Sturmian bounds for H₉⁸⁺ as a piece of the honeycomb lattice

Nuclei 1–9, each of charge 1, are fixed in the xy plane at (0,2), (2,0), (2,2), (2,4), (3,1), (3,3), (5,1), (5,3) and (6,2), with x in units of 0.5 and y in units of 0.5√3. An electron in ℝ³, at distances r₁, …, r₉ from them, has H = −½Δ − 1/r₁ − … − 1/r₉ in atomic units. We enclose its ground energy E.

Bounds are rounded outwards (lower ones down, upper ones up), and the ratios Mv/v up for E's lower bound and down for its upper one. Gaps and percentages of −E come from the printed bounds.

The point group C₂v makes the sites within {2,4}, {5,6} and {7,8} equivalent. The table gives the distances Rᵢⱼ, the potential of the other charges Zⱼ, and ⟨H⟩ (rounded up) in each nucleus's own 1s orbital. Distances, overlaps and matrices are shown rounded, but used unrounded.
site | to 1 | to 2,4 | to 3 | to 5,6 | to 7,8 | to 9 | Σ Zⱼ/Rᵢⱼ | 1s energy
1 | – | 2 (×2) | 1 | 1.73 (×2) | 2.65 (×2) | 3 | 4.24 | −4.30
2 | 2 | 3.46 | 1.73 | 1, 2.65 | 1.73, 3 | 2.65 | 4.03 | −4.11
3 | 1 | 1.73 (×2) | – | 1 (×2) | 1.73 (×2) | 2 | 5.81 | −5.27
5 | 1.73 | 1, 2.65 | 1 | 1.73 | 1, 2 | 1.73 | 5.61 | −5.11
7 | 2.65 | 1.73, 3 | 1.73 | 1, 2 | 1.73 | 1 | 4.94 | −4.71
9 | 3 | 2.65 (×2) | 2 | 1.73 (×2) | 1 (×2) | – | 4.74 | −4.55
Site 3 gives E ≤ −5.27, and merging all 9 units of charge gives E ≥ −40.5.

In the inner product of −½Δ + k²/2, k/rᵢ = Σₙ Pᵢₙ/n, where Pᵢₙ projects on the n² Sturmians of shell n about site i (hydrogen orbitals, all with exponent k). So H ≥ −k²/2 exactly when K = Σ ZᵢPᵢₙ/n is at most k (Birman–Schwinger). Past shell N, replacing 1/n by 1/(N+1) raises K and gives a lower bound on E, while replacing it by 0 gives an upper bound. As Σₙ Pᵢₙ = 1, either leaves a finite matrix.

For N = 1, K ≤ 4.5 + ½Σ ZᵢPᵢ₁, and that sum's nonzero eigenvalues are those of Mᵢⱼ = S(Rᵢⱼ)Zⱼ, with the overlap S(R) = (1+kR)e^(−kR). For a positive v, the top one lies between the least and greatest (Mv)ᵢ/vᵢ (Collatz–Wielandt). At k = 5.1, S(1) = 0.037, S(1.73) = 0.0014 and the rest are under 0.0005. Here are M, with its columns summed over equivalent sites, and a v:
M | 1 | 2,4 | 3 | 5,6 | 7,8 | 9 | v | Mv/v
1 | 1 | 0.001 | 0.037 | 0.003 | <0.001 | <0.001 | 1 | 1.041
2 | <0.001 | 1.000 | 0.001 | 0.037 | 0.001 | <0.001 | 1 | 1.041
3 | 0.037 | 0.003 | 1 | 0.074 | 0.003 | <0.001 | 1 | 1.118
5 | 0.001 | 0.037 | 0.037 | 1.001 | 0.038 | 0.001 | 1 | 1.117
7 | <0.001 | 0.001 | 0.001 | 0.038 | 1.001 | 0.037 | 1 | 1.080
9 | <0.001 | <0.001 | <0.001 | 0.003 | 0.074 | 1 | 1 | 1.078
So K ≤ 4.5 + 1.118/2 ≤ 5.1, and E ≥ −13.005.
For the upper bound, K ≥ Σ ZᵢPᵢ₁. At k = 2.15, S(1) = 0.367, S(1.73) = 0.114, S(2) = 0.072, S(2.65) = 0.023, S(3) = 0.012 and S(3.46) = 0.0049. Here are M, with its columns summed over equivalent sites, and a v:
M | 1 | 2,4 | 3 | 5,6 | 7,8 | 9 | v | Mv/v
1 | 1 | 0.144 | 0.367 | 0.228 | 0.045 | 0.012 | 3 | 2.424
2 | 0.072 | 1.005 | 0.114 | 0.390 | 0.126 | 0.023 | 3 | 2.323
3 | 0.367 | 0.228 | 1 | 0.734 | 0.228 | 0.072 | 6 | 2.269
5 | 0.114 | 0.390 | 0.367 | 1.114 | 0.439 | 0.114 | 6 | 2.174
7 | 0.023 | 0.126 | 0.114 | 0.439 | 1.114 | 0.367 | 5 | 2.160
9 | 0.012 | 0.045 | 0.072 | 0.228 | 0.734 | 1 | 4 | 2.410
So K reaches 2.160 ≥ 2.15, and E ≤ −2.31125.

More shells, with k tuned, give these bounds in interval arithmetic. Only functions invariant under C₂v are needed, as the ground state is positive.
N | functions | tail 9/(N+1) | lower | upper | gap/(−E) | time
1 | 6 | 9/2 | −12.8 | −2.3 | 169% | 20 ms
2 | 21 | 3 | −7.71 | −3.78 | 63% | 20 ms
3 | 51 | 9/4 | −6.58 | −4.96 | 26% | 20 ms
4 | 99 | 9/5 | −6.33 | −5.72 | 9.8% | 30 ms
6 | 270 | 9/7 | −6.245 | −6.172 | 1.2% | 70 ms
8 | 570 | 1 | −6.235 | −6.212 | 0.37% | 0.3 s
12 | 1701 | 9/13 | −6.2294 | −6.2234 | 0.096% | 4.9 s
From N = 8 to 12 the gap falls like N^−3.3. The upper bound passes site 3's −5.27 by N = 4. An uncertified Ritz calculation in 423 Gaussians gives −6.2271.

A cut only misprices the weight beyond it. Here, uncertified, are the N = 12 trial state's weights ⟨Pᵢₙ⟩ in percent, the Gaussians' ⟨1/rᵢ⟩ = −∂E/∂Zᵢ, and the same derivative of the N = 2 lower bound.
site | n=1 | 2 | 3 | 4 | 5 | 6 | n>6 | ⟨1/rᵢ⟩ | at N=2
1 | 3.0 | 13.0 | 29.1 | 31.0 | 15.9 | 4.7 | 3.3 | 0.661 | 1.17
2 | 1.6 | 8.1 | 21.8 | 29.8 | 22.1 | 10.0 | 6.6 | 0.576 | 1.15
3 | 30.1 | 37.2 | 22.8 | 7.5 | 1.4 | 0.4 | 0.6 | 1.24 | 1.72
5 | 20.2 | 31.7 | 28.2 | 14.3 | 3.8 | 0.8 | 1.0 | 1.06 | 1.60
7 | 7.8 | 20.7 | 30.6 | 25.0 | 11.1 | 2.8 | 2.0 | 0.793 | 1.34
9 | 5.0 | 15.5 | 27.9 | 28.8 | 16.0 | 4.1 | 2.7 | 0.706 | 1.28
So ⟨−½Δ⟩ ≈ −6.227 + 0.661 + 2×0.576 + 1.24 + 2×1.06 + 2×0.793 + 0.706 ≈ 1.2. Cutting only some sites from 8 shells to 2 drops the lower bound from −6.235 to −6.634 for {2,4} (6.4% of −E), −6.467 for {7,8} (3.7%), −6.387 for {1} (2.4%), −6.377 for {9} (2.3%), −6.336 for {5,6} (1.6%) and −6.260 for {3} (0.40%).

Multiplying every length by t, at N = 8, with the nuclear repulsion U ≥ 21.98/t:
t | E | gap/(−E) | E + U at least
0.25 | [−16.8568, −16.8471] | 0.058% | 71.0
0.5 | [−10.598, −10.584] | 0.13% | 33.3
0.75 | [−7.819, −7.802] | 0.22% | 21.4
1 | [−6.235, −6.212] | 0.37% | 15.7
1.25 | [−5.206, −5.177] | 0.56% | 12.3
1.5 | [−4.484, −4.447] | 0.83% | 10.1
2 | [−3.539, −3.475] | 1.8% | 7.45
E rises with t (Lieb–Simon), so each row's lower bound holds out to the next, starting from −40.5 at t = 0. That keeps E + U above hydrogen's −0.5 for all t ≤ 2.